Weighted cluster bounds for the attractive Hubbard model on the Lieb lattice at n = 1

Spin-½ electrons move on an infinite two-dimensional lattice with sites A, B and C in each cell. Each cell's bonds, with the far end's cell offset in brackets, are A–B, A–C, B–A(1,0), C–A(0,1). Coordination numbers are 4 for A, and 2 for B and C.

  H = −Σ_bonds t T_ij + Σ_sites (U/2) q_i²,

with T_ij = Σ_σ (c†_iσ c_jσ + h.c.) and q_i = n_i − 1. Here t = 1 and U = −1. There is n = 1 electron per site, and e is the ground-state energy per site. How well do clusters of 2 to 8 sites, and stars, bound e from below?

Bounds are rounded outwards (lower ones down, upper ones up), and levels are rounded down unless marked “about”. Unless stated otherwise, gaps and percentages come from the printed numbers.

Single bonds. Sharing each site's terms equally among its bonds writes H as a sum of two-site operators h.
  4 per cell (1 = A, 2 = B): h = −T_12 − 0.125 q_1² − 0.25 q_2². Its covalent and even ionic singlets form [[0, −2], [−2, −0.375]]. With N = 0 to 4 electrons the lowest levels are −0.375, −0.1875 − 0.0625√257 ≥ −1.1895, −0.1875 − 0.0625√1033 ≥ −2.1963, −0.1875 − 0.0625√257 ≥ −1.1895 and −0.375.
The minima add, so e ≥ 4 × (−2.1963)/3 = −2.9284.

Stars. Give each site its own terms and half of each of its bonds. Its neighbours then enter through a single orbital 2, with hopping ½√(Σt²).
  A: Σt² = 4 × 1², so h = −T_12 − 0.5 q_1², with lowest levels −0.5, −0.25 − 0.25√17 ≥ −1.2808, −0.25 − 0.25√65 ≥ −2.2656, −0.25 − 0.25√17 ≥ −1.2808 and −0.5 for N = 0 to 4.
  B and C: Σt² = 2 × 1², so h = −√0.5 T_12 − 0.5 q_1², with lowest levels −0.5, −1, −0.25 − 0.25√33 ≥ −1.6862, −1 and −0.5 for N = 0 to 4.
So e ≥ [−2.2656 + 2 × (−1.6862)]/3 ≥ −1.8794.

Upper bounds come from trial states. Uncorrelated sites, filled at random so as to minimize just the on-site terms, have energy −0.5. A BCS state (on-site pair amplitudes up to 0.28) gives e ≤ −1.5733. Separate strips holding 15/16 of the bonds, in matrix-product states of bond dimension 50, give e ≤ −1.4092. A gap is the distance from a lower bound to −1.5733, relative to the energy −0.5 + 1.5733 = 1.0733 gained over the uncorrelated sites.

Anderson's clusters. Averaging a ground state over the lattice's symmetries keeps its energy and gives equivalent terms equal means. The equivalent sites are B ~ C. So if a cluster operator h has the same total coefficient, for each type of term, as one cell of H, then 3e = ⟨h⟩, which is at least the lowest level λ of h over all sectors of particle number and Sᶻ. Particle–hole symmetry makes a chemical potential unnecessary. A cluster's means refer to the lowest state of h, or to a mixture if there are several. The table gives the lower bound on e when each total is shared equally, and when the shares are optimized. Sites are named by position, so B10 is site B of cell (1,0).
row | sites | shape | bonds | largest sector | equal weights | optimized | gap | seconds
(a) | A00 B00 C00 | path | 2 | 9 | −2.1872 | −2.1872 | 57% | <0.1
(b) | A00 B00 A10 | path | 2 | 9 | −2.1674 | −2.1674 | 55% | <0.1
(c) | B01 C10 A11 B11 | star | 3 | 36 | −1.8709 | −1.8709 | 28% | <0.1
(d) | A00 B00 C00 A01 | path | 3 | 36 | −2.2525 | −2.1486 | 54% | <0.1
(e) | B01 C10 A11 B11 C11 | star | 4 | 100 | −1.6831 | −1.6831 | 10% | <0.1
(f) | A01 B01 C10 A11 B11 C11 | tree | 5 | 400 | −1.8683 | −1.6638 | 8.4% | 0.4
(g) | B00 B01 A10 B10 C10 A11 B11 | tree | 6 | 1225 | −1.8368 | −1.8005 | 21% | 0.6
(h) | A01 B01 A10 C10 A11 B11 C11 | tree | 6 | 1225 | −1.9747 | −1.6586 | 7.9% | 1
(i) | A00 B00 C00 A01 B01 A10 C10 A11 | 8-ring | 8 | 4900 | −1.8916 | −1.8916 | 30% | 1
(j) | A01 B01 A10 C10 A11 B11 C11 A12 | tree | 7 | 4900 | −2.0370 | −1.6554 | 7.6% | 9
With equal weights (d), (f), (g), (h), (i) and (j) each lose to some smaller cluster. Optimized, (f) with 6 sites beats every equal-weight row. At equal size, optimized (j) beats (i) despite having fewer bonds.

Number the sites as listed, from 1. Row (d) has bonds 12 13 34. Its optimized weights round to
  h = −0.85 T_12 − 2 T_13 − 1.15 T_34 − 0.46 q_1² − 0.04 q_4² − 0.14 q_2² − 0.86 q_3².
With 0, 1, 2, … electrons the lowest levels are about −1.50, −3.37, −5.72, −6.04, −6.446, −6.04, −5.72, −3.37, −1.50. The proved minimum gives e ≥ −6.4456/3 ≥ −2.1486.

Row (f) has bonds 12 24 34 45 46. Its optimized weights round to
  h = −0.14 T_12 − 1.15 T_24 − 2.71(T_34 + T_45 + T_46)/3 + 0.08 q_1² − 0.58 q_4² − 0.92 q_2² − 0.08(q_3² + q_5² + q_6²)/3.
The levels are about −1.50, −3.03, −4.88, −4.987, −4.994, −4.987, −4.994, −4.987, −4.994, −4.987, −4.88, −3.03, −1.50. The proved minimum gives e ≥ −4.9937/3 ≥ −1.6646. A separate certificate, not shown, has less rounded coefficients, and its own minimum over all particle numbers gives −1.6638.

Row (h) has bonds 12 25 34 45 56 57. In its certificate, h is the sum over rows of the coefficient times the average of the operators.
operators | equal share | mean at equal shares (uncertified) | optimized coefficient, rounded
T_ij, total −4:
  T_12, T_34 | 1/3 | 1.84 | −0.14
  T_25, T_45 | 1/3 | 0.71 | −2.05
  T_56, T_57 | 1/3 | 1.21 | −1.81
q_i² on A, total −0.5:
  q_1², q_3² | 2/3 | 0.57 | 0.08
  q_5² | 1/3 | 0.53 | −0.58
q_i² on B and C, total −1:
  q_2², q_4² | 1/2 | 0.56 | −0.89
  q_6², q_7² | 1/2 | 0.70 | −0.11
The levels are about −1.50, −3.03, −4.88, −4.93, −4.980, −4.977, −4.980, −4.977, −4.980, −4.977, −4.980, −4.93, −4.88, −3.03, −1.50. The proved minimum gives e ≥ −4.9800/3 = −1.6600. A separate certificate with less rounded coefficients gives −1.6586. Equal weights let ⟨T_12⟩ exceed ⟨T_25⟩ by 1.13, and the optimum brings both to about 0.99.

Reweighting (h) gains 0.3161, or 79% of its gap at equal weights. By the unrounded bounds of separate runs, reweighting only T_ij gives 84% of that gain and only q_i² gives 6%.

The gap 0.0853 of (h) splits among the terms of H by the difference of their uncertified means:
term | coefficient per site | mean in the bound | in the best trial state | part of the gap
T_ij | −4/3 | 0.993 | 0.954 | 0.052
q_i² on A | −1/6 | 0.543 | 0.505 | 0.006
q_i² on B and C | −1/3 | 0.733 | 0.651 | 0.027

Result: −1.6554 ≤ e ≤ −1.5733, a gap of 7.6%. The lower bound comes from row (j), by a separate certificate that is not shown.